Proving the ground-state spin of a linear bridge between formally t₂g³ and t₂g⁴ ions as the hopping varies

The cluster has eight orbitals and 11 electrons, with model parameters in eV:
- ions A and B: orbitals xz, yz and xy at ε = −21, with xz and yz raised by 0.3; U = 8, J = 1
- ligand L: orbitals x and y at ε = 0; no interaction
Each atom has Σ εᵢnᵢ + U Σ nᵢ↑nᵢ↓, plus Kanamori's (U − 5J/2)nᵢnⱼ − 2J Sᵢ·Sⱼ + J(c†ᵢ↑c†ᵢ↓cⱼ↓cⱼ↑ + h.c.) for each pair of its orbitals. The hopping −t Σσ (c†ᵢσ cⱼσ + h.c.) has t = 0.9 for A(xz)–L(x), A(yz)–L(y), B(xz)–L(x) and B(yz)–L(y).

Let H(λ) be this Hamiltonian with every hopping multiplied by λ. E(S) is the finite model's lowest energy with 11 electrons and total spin S. Which spin is lowest at each point of 0.4 ≤ λ ≤ 0.8?

Lower bounds are rounded down, intervals where the spin is proved are rounded inwards, and those that contain a crossing outwards. Percentages come from the printed intervals.

Values on a grid prove nothing in between, but each E is a minimum of functions linear in λ, and so is concave. It therefore lies above the chord through any two lower bounds, between their points, and below the straight line ⟨H(λ)⟩ of any one trial state, whose slope is that state's hopping energy per unit λ. The lower bounds below come from verified Cholesky factorizations (the numbers of multiplets are 1008 for S = 1/2 and 504 for S = 3/2; 2.3 s in all), and the lines from the lowest state at each point, rounded upwards.

λ | E(1/2) ≥ | line above E(1/2) | E(3/2) ≥ | line above E(3/2) | other spins ≥
0.4 | −96.9787 | −96.6199 − 0.8969λ | −97.0067 | −96.5955 − 1.0277λ | −96.8595
0.5 | −97.0952 | −96.1334 − 1.9233λ | −97.1219 | −96.4847 − 1.2741λ | −96.9944
0.54 | −97.1736 | −96.0949 − 1.9974λ | −97.1747 | −96.4349 − 1.3699λ | −97.0571
0.6 | −97.2966 | −96.0349 − 2.1027λ | −97.2612 | −96.355 − 1.5101λ | −97.1541
0.8 | −97.7497 | −95.813 − 2.4207λ | −97.6721 | −95.892 − 2.225λ | −97.4995

The lines above E(1/2) from λ = 0.6 and 0.8 meet at λ ≈ 0.6978, at a height of −97.5022. The nearest rival chord, under E(3/2), is at −97.4621 there and clears both ends too, so S = 1/2 on that whole interval. Between λ = 0.6 and 0.54, the chord under E(3/2) minus the line −96.0349 − 2.1027λ above E(1/2) goes from 0.03532 to −0.004342, which gives S = 1/2 from 0.6 down to 0.547. The points were chosen one at a time, each near the middle of a long stretch that was still open. Using every interval's chords and the lines from its two ends, they decide this much:

point added | proved | share of the range left open
0.4 and 0.8 | S = 3/2 on (0.4, 0.43); S = 1/2 on (0.698, 0.8) | 67%
0.5 | S = 3/2 on (0.4, 0.529); S = 1/2 on (0.668, 0.8) | 35%
0.6 | S = 3/2 on (0.4, 0.535); S = 1/2 on (0.551, 0.8) | 4.0%
0.54 | S = 3/2 on (0.4, 0.5415); S = 1/2 on (0.5422, 0.8) | 0.18%

The quartet and the doublet cross somewhere in 0.5415 ≤ λ ≤ 0.5422. At λ = 0.54 their lines' slopes are −1.3699 and −1.9974, so raising λ favours the doublet.